Completing the square for Li₂H₅¹⁰⁺ as a centred square bipyramid

Nucleus 1 (charge 1) is at (0,0,0); nuclei 2–5 (charge 1) are at height z = 0, 0.8 from the z axis, at azimuths 0°, 90°, 180° and 270°; nucleus 6 (charge 3) is at (0,0,0.96); nucleus 7 (charge 3) is at (0,0,−0.96). They are held fixed. An electron in ℝ³, at distances r₁, …, r₇ from them, has H = −½Δ − 1/r₁ − … − 1/r₅ − 3/r₆ − 3/r₇ in atomic units. We bound its ground energy E from below by an inequality that holds point by point.

Bounds are rounded outwards (lower ones down, upper ones up), and the proved floor on W also leaves a small margin. Gaps, and the percentages of them closed, come from the printed numbers.

For any real vector field F, ‖∇ψ + Fψ‖² ≥ 0 shows that E is at least the infimum of W = V + ½div F − ½|F|², V being H's potential. With unit vectors uᵢ pointing away from the nuclei, div uᵢ = 2/rᵢ. So F = u₁ + u₂ + u₃ + u₄ + u₅ + 3u₆ + 3u₇ cancels V exactly, but reaches |F| = 11 far away and proves only E ≥ −60.5.

The point group D₄h makes the sites within {2–5} and {6,7} equivalent. The distances are
site | to 1 | to 2 | to 3 | to 4 | to 5 | to 6 | to 7
1 | 0 | 0.8 | 0.8 | 0.8 | 0.8 | 0.96 | 0.96
2 | 0.8 | 0 | 1.13 | 1.6 | 1.13 | 1.25 | 1.25
6 | 0.96 | 1.25 | 1.25 | 1.25 | 1.25 | 0 | 1.92

Keep those cusps but let F = Σ fᵢuᵢ weaken with tᵢ = rᵢ/(rᵢ + 1). Then V + ½div F = Σ [(fᵢ − Zᵢ)/rᵢ + ½uᵢ·∇fᵢ], Zᵢ being the charges. Tuning the coefficients, and then searching among round ones nearby, gives
f₁ = 1 − 1.9t₁ − 3t₁² − 3.8t₁(t₂+t₃+t₄+t₅) + 4.6t₁(t₆+t₇),
f₂ = 1 − 2.1t₂ − 0.7t₂² − 3.7t₂t₁ − 1.3t₂(t₃+t₅) + 5.7t₂t₄ + 0.3t₂(t₆+t₇),
f₆ = 3 − 3.5t₆ − 0.3t₆² + 4.1t₆t₁ + 1.9t₆(t₂+t₃+t₄+t₅),
and the others by symmetry. Far away every t is 1, so Σ fᵢ = (−9.9) + 4×(−1.8) + 2×10.9 = 4.7 and W = −11.045. At some nearer points, in floating point, with W from the two rounded columns before it:
point | all tᵢ | all fᵢ | V + ½div F | ½F² | W
midway 1–2 | 0.29 0.29 0.47 0.55 0.47 0.51 0.51 | −0.38 0.67 0.26 −0.54 0.26 3.45 3.45 | −10.280 | 0.848 | −11.128
midway 1–6 | 0.32 0.48 0.48 0.48 0.48 0.32 0.59 | −0.95 0.10 0.10 0.10 0.10 3.45 3.78 | −10.731 | 0.088 | −10.819
midway 2–3 | 0.36 0.36 0.36 0.56 0.56 0.53 0.53 | −0.85 0.50 0.50 −0.48 −0.48 3.69 3.69 | −9.376 | 2.087 | −11.463
midway 2–6 | 0.38 0.38 0.50 0.56 0.50 0.38 0.60 | −1.29 0.39 0.02 −0.54 0.02 3.65 3.97 | −9.443 | 1.687 | −11.130
1 beyond 2, seen from the centroid | 0.64 0.50 0.66 0.72 0.66 0.67 0.67 | −3.72 −0.02 −0.56 −1.50 −0.56 5.53 5.53 | −4.144 | 6.182 | −10.326
At a nucleus W stays finite, but can depend on the direction of approach: −10.96 at 1, −10.68 ± 0.73 at 2 and −11.22 ± 0.28 at 6. The lowest value that a search finds is −11.518, at the distances 1.0, 1.1, 1.5, 1.5, 1.1, 0.38, 1.9 from the nuclei. Points prove nothing between them, so interval arithmetic covers space, up to symmetry, with about 100000 boxes, and proves W ≥ −11.53 in all of them and beyond. Hence E ≥ −11.53.

W is concave in the coefficients, so tuning them is a convex problem. The proved floors below come from unrounded coefficients, tuned with a penalty on their size and a margin far away to spare boxes; the last column is the optimum without those, on sample points and uncertified. If ten million boxes give no proof, the penalty is raised, and the table counts only the last try. Gaps are measured from the top of −11.245 ≤ E ≤ −11.228, which 19 Sturmian shells give in 2.7 s.
terms in fᵢ | coefficients | E ≥ | gap/(−E) | boxes | time | optimum
tᵢ | 3 | −14.8 | 32% | 2000 | 0.4 s | −14.7
up to tᵢ² | 6 | −12.8 | 14% | 800000 | 1.8 s | −12.7
up to tᵢ⁴ | 12 | −11.93 | 6.3% | 8000000 | 13 s | −11.79
up to tᵢ², tᵢtⱼ | 15 | −11.36 | 1.2% | 3000000 | 18 s | −11.32
up to tᵢ³, tᵢtⱼ | 18 | −11.35 | 1.1% | 4000000 | 23 s | −11.29
up to tᵢ⁴, tᵢtⱼ, tᵢ²tⱼ, tᵢtⱼ² | 39 | −11.35 | 1.1% | 600000 | 5.1 s | −11.25
Row 6's own tuning proved only −11.37, so it shows the floor of an earlier field in its family.

From the optimum −12.7, two more powers of tᵢ close 62% of the gap, and the products tᵢtⱼ instead close 94%. Leaving out one product and its symmetric partners lowers the optimum −11.32 to −11.47 for t₁t₆ (0.96 apart), −11.37 for t₆t₇ (1.92 apart), −11.36 for t₂t₆ (1.25 apart) and −11.35 for t₁t₂ (0.8 apart), but widens the fourth row's optimal gap by under a fifth for t₂t₃ (1.13 apart) or t₂t₄ (1.6 apart).